Closed-walk bounds for the Γ-matrix Kitaev model on a 1/9-depleted kagome lattice, K = (1, 1, 1, 1)

Spins 3/2, each with five anticommuting Hermitian matrices Γ that square to 1, sit on an infinite kagome lattice with 1/9 of its sites removed. Its 2D cell has eight sites (A1, A2, B1, B2, C1 to C4), and C4(−1,0) is C4 shifted by (−1,0) cells. Each cell's 14 bonds form four symmetry classes:
class 1, K₁ = 1: C1–C3, C2–C4 (making dimers)
class 2, K₂ = 1: A1–C1, A1–C4(−1,0), A2–C2, A2–C3(0,−1) (making three-site paths)
class 3, K₃ = 1: B1–C1, B1–C2, B2–C3, B2–C4 (making three-site paths)
class 4, K₄ = 1: A1–B1, A1–B2(−1,0), A2–B1, A2–B2(0,−1) (making chains)
A site uses a different Γ for each of its bonds in H = Σ K ΓᵢΓⱼ. Bound the ground-state energy per site, e, without assuming a flux sector.

Bounds are rounded outwards (lower ones down, upper ones up), and any percentage after “over” down. Gaps come from the printed bounds.

Kitaev's mapping turns H into free Majorana fermions with conserved bond signs uᵢⱼ = −uⱼᵢ = ±1. For the best signs, e = −⟨|ε|⟩/2, averaged over the eigenvalues ε of Mᵢⱼ = iKuᵢⱼ. Row sums show |ε| ≤ 4. The moments μₙ = ⟨εⁿ⟩ count closed walks, and odd loops cancel against their reverses. Let w₁, w₂, w₃, w₄, w₅, w₆ be the mean product of iu around these loops, from −1 (π flux) to 1:
w₁: B1–C1–C3–B2–C4–C2, one hexagon a cell
w₂: A1–B1–C2–C4–A1(1,0)–B2–C3–C1, two octagons a cell
w₃: A1–B1–A2–C2–C4–B2–C3–C1, two octagons a cell
w₄: A1–B1–C2–C4–B2–A2(0,1)–C3–C1, two octagons a cell
w₅: A1–B1–A2–C2–C4–A1(1,0)–B2–A2(0,1)–C3–C1, one decagon a cell
w₆: A1–C1–C3–A2(0,1)–B1(0,1)–A1(0,1)–C4(−1,1)–C2(−1,1)–A2(−1,1)–B2(−1,0), one decagon a cell
With ΣK² = 4 at A1, 4 at B1 and 3 at C1,
  μ₂ = 7/2
  μ₄ = 43/2
  μ₆ = 307/2 + (3/2)w₁
  μ₈ = 2347/2 + 28w₁ + 4w₂ + 4w₃ + 4w₄
  μ₁₀ = 18657/2 + (745/2)w₁ + 90w₂ + 90w₃ + 90w₄ + (5/2)w₅ + (5/2)w₆

Cauchy–Schwarz gives e ≥ −√μ₂/2 ≥ −0.9355. An even polynomial that touches t = |ε| from above at 1 and 3 uses more:
  171 + 235t² − 23t⁴ + t⁶ − 384t = (t − 1)²(t − 3)²(19 + 8t + t²) ≥ 0.
Averaging gives 384⟨|ε|⟩ ≤ 1305/2 + (3/2)w₁, which is at most 654, at w₁ = 1. So e ≥ −109/128 > −0.8516.

For a trial sector, take u = 1 along each bond as listed, but −1 on B1–C2 and B2–C3, repeated in every cell. Then w₁ = 1, w₂ = −1, w₃ = −1, w₄ = −1, w₅ = 1 and w₆ = 1, and this sector has μ₄ = 43/2 and μ₆ = 155. Hölder's inequality gives e ≤ −√(μ₂³/μ₄)/2 ≤ −0.7060, and polynomials under |ε| of degree 8, 12, 16 and 60 give −0.7832, −0.8126, −0.8211 and −0.8302. An uncertified band sum is −0.8302.

Any even polynomial above |ε| on [0, 4] bounds e from below once every loop is given its worst flux. A linear program picks one of each degree, and Sturm's theorem checks it. The last two columns describe the uncertified optimum, and like the gap they use the loop relations.
degree | loop types | e ≥ | with loop relations | relative gap to −0.8302 | touches at t | w₁, w₂, w₃, w₄
2 | 0 | −0.9355 | −0.9355 | 13% | 1.9 | –
4 | 0 | −0.8961 | −0.8961 | 7.9% | 1.7, 4.0 | –
6 | 1 | −0.8460 | −0.8460 | 1.9% | 1.1, 2.7 | 1
8 | 4 | −0.8424 | −0.8424 | 1.5% | 1.0, 2.7, 4.0 | 1, −1, −1, −1
10 | 6 | −0.8343 | −0.8343 | 0.49% | 0.8, 2.1, 2.9 | 1, −1, −1, −1
12 | 17 | −0.8337 | −0.8337 | 0.42% | 0.8, 2.0, 2.9, 4.0 | 1, −1, −1, −1
14 | 69 | −0.8329 | −0.8322 | 0.24% | 0.8, 1.7, 2.4, 2.9 | 1, −1, −1, −1
16 | 247 | −0.8329 | −0.8319 | 0.20% | 0.7, 1.6, 2.4, 2.9, 4.0 | 1, −1, −1, −1
The 2048 loop relations at degree 16 are among the linear inequalities that follow when two loops' signs fix that of a third.

The best lower bound is the table's entry for degree 16 with loop relations, from a separate polynomial that isn't printed. So −0.8319 ≤ e ≤ −0.8302. At degree 16 with the loop relations, w₁ ≤ 0.65 would force e ≥ −0.8301, so over 82% of those hexagons have zero flux; and w₂ ≥ −0.57 would force e ≥ −0.8301, so over 78% of those octagons have π flux; and w₃ ≥ −0.58 would force e ≥ −0.8300, so over 79% of those octagons have π flux. Only w₁, w₂ and w₃ were tested in this way.